Moment hierarchy for a compass–Heisenberg-type model on the NiAs net, K = −1, J = −0.3

Spins 1/2 with Pauli matrices σ = (X, Y, Z) sit on the infinite NiAs net (octahedral and trigonal-prismatic sites). Its 3D cell has four sites (A1, A2, B1, B2), and B2(0,0,1) is B2 shifted by (0,0,1) cells. Each cell's twelve bonds are equivalent, with K = −1: x-bonds A1–B1, A1–B2, A2–B1, A2–B2(0,0,1); y-bonds A1–B1(−1,0,0), A1–B2(1,0,0), A2–B1(−1,0,0), A2–B2(1,0,1); z-bonds A1–B1(0,1,0), A1–B2(0,−1,0), A2–B1(0,1,0), A2–B2(0,−1,1).
H = Σ K σᵞᵢσᵞⱼ + J Σ σᵢ·σⱼ counts each bond once, with J = −0.3. Here γ is the bond's own axis. Bound the ground-state energy per site, e.

Bounds and proved ranges are rounded outwards (lower ends down, upper ends up), and a tiny safety margin can shift even round values. Gaps and percentages come from the printed numbers.

Let k be the mean of ⟨σᵞσᵞ⟩ over the bonds and c that of ⟨σ·σ⟩ over the bonds. Then e = −3k − 0.9 c. A symmetry that permutes the bonds' axes permutes X, Y and Z with them, by a rotation that includes time reversal if the permutation is odd. One bond is diagonal in Bell states, with levels 1.9, 0.7, −1.3, −1.3. Term by term, e ≥ −3 × 1.3 = −3.9000.

Any state bounds e from above. These repeat a unit along the given cell vectors, perhaps with commuting or disjoint gates on top, so that interval arithmetic can evaluate them on the infinite lattice.
optimized unit | repeated by | e ≤
four unentangled spins | (1,0,0) (0,1,0) (0,0,1) | −1.9 + 10⁻⁶
four spins with 12 commuting gates exp(−iθSᶻSᶻ), one a bond, in local axes | (1,0,0) (0,1,0) (0,0,1) | −2.0382
one 16-site cluster | (2,2,0) (1,0,1) (1,0,−1) | −1.9906
one 16-site cluster joined by four 4-site gates | (1,2,0) (1,0,1) (1,0,−1) | −2.0277

The matrix ⟨P†Q⟩ over any list of operators is positive semidefinite in every state. A ground state averaged over symmetries keeps its energy, so entries can be equated under translations and 24 point operations, and many vanish or coincide by spin symmetries and time reversal. Optimizing over the remaining entries, or moments, is a semidefinite program, whose dual certificate is verified in interval arithmetic. Lists are centred on A1 and B1, with 1 included, and reach is the sum of an operator's sites' distances from the centre, in bonds. For example, with A1, B1, B1(−1,0,0), B1(0,1,0) as sites 0 to 3, the matrix's real part includes
P \ Q | X₀ | X₁ | X₂ | iZ₀Y₂ | iZ₀Y₃
X₀ | 1 | k | ⟨X₀X₂⟩ | k | ⟨X₀X₂⟩
X₁ | k | 1 | ⟨X₁X₂⟩ | 0 | 0
X₂ | ⟨X₀X₂⟩ | ⟨X₁X₂⟩ | 1 | −⟨X₀X₂⟩ | 0
iZ₀Y₂ | k | 0 | −⟨X₀X₂⟩ | 1 | ⟨X₁X₂⟩
iZ₀Y₃ | ⟨X₀X₂⟩ | 0 | 0 | ⟨X₁X₂⟩ | 1

rung | operators added (how many at each centre) | moments | e ≥ | relative gap to −2.0382 | uncertified k, c | seconds
1 | X, Y, Z to reach 1 (21+21); H's own bond strings to reach 1 (18+18) | 13 | −2.2632 | 11% | 0.47, 0.93 | <0.1
2 | X, Y, Z to reach 2 (81+75) | 61 | −2.2632 | 11% | 0.47, 0.93 | <0.1
3 | other Pauli strings on bonds to reach 1 (36+36) | 61 | −2.1867 | 7.3% | 0.46, 0.91 | 0.1
4 | products of spins two steps apart to reach 2 (315+297) | 966 | −2.1125 | 3.6% | 0.43, 0.90 | 2
5 | three-spin products to reach 2 (405+405) | 966 | −2.1112 | 3.6% | 0.43, 0.90 | 2
6 | H's own bond strings to reach 3 (108+108); other Pauli strings on bonds to reach 3 (216+216) | 3605 | −2.0965 | 2.9% | 0.43, 0.90 | 22
Three-spin products live on connected triples.

Starting from rung 5's −2.1112, each group of operators is either dropped or extended by one shell, and the extensions' gains were used to choose rung 6:
operators | e ≥ if dropped | next reach (how many) | moments | e ≥ if extended
X, Y, Z | −2.1112 | not run | – | –
H's own bond strings | −2.1112 | 3 (108+108) | 2165 | −2.1064
other Pauli strings on bonds | −2.1112 | 3 (216+216) | 2526 | −2.0969
products of spins two steps apart | −2.1673 | not run | – | –
three-spin products | −2.1125 | not run | – | –
Dropping products of spins two steps apart costs most, 0.0561 or 77% of that rung's gap. Of the extensions that were run, that of other Pauli strings on bonds gains most, 0.0143 or 20% of that rung's gap. Adding other Pauli strings on bonds gained 0.0765 at first, but none of that is lost by dropping them now.

Rung 6 raises the −3.9000 found by hand to −2.0965, with a separate certificate that isn't printed. So −2.0965 ≤ e ≤ −2.0382, which is 0.1382 to 0.1965 below the unentangled state's −1.9. Diagonalizing 16 sites with periods (2,0,0) (1,2,0) (0,0,1) gives an uncertified −2.0573. Minimizing and maximizing a mean under rung 5 and e ≤ −2.0382 bounds it too.
symmetry-averaged mean | rung 6, uncertified | best trial state | proved range
k | 0.428 | 0.398 | 0.384 to 0.464
c | 0.902 | 0.938 | 0.720 to 0.984

At other values of J, rung 5 and a state with commuting gates, its repeating unit and angles chosen afresh for each row, give these bounds, beside the rung's uncertified means:
J | e ≥ | e ≤ | relative gap | k | c
−0.9 | −3.8163 | −3.7761 | 1.1% | 0.40 | 0.97
−0.7 | −3.2363 | −3.1896 | 1.5% | 0.41 | 0.96
−0.5 | −2.6650 | −2.6088 | 2.2% | 0.42 | 0.94
−0.1 | −1.6066 | −1.4883 | 7.9% | 0.46 | 0.75
0.1 | −1.3312 | −1.2442 | 7.0% | 0.46 | 0.13
0.5 | −1.5001 | −1.4999 | 0.013% | 0.33 | −0.33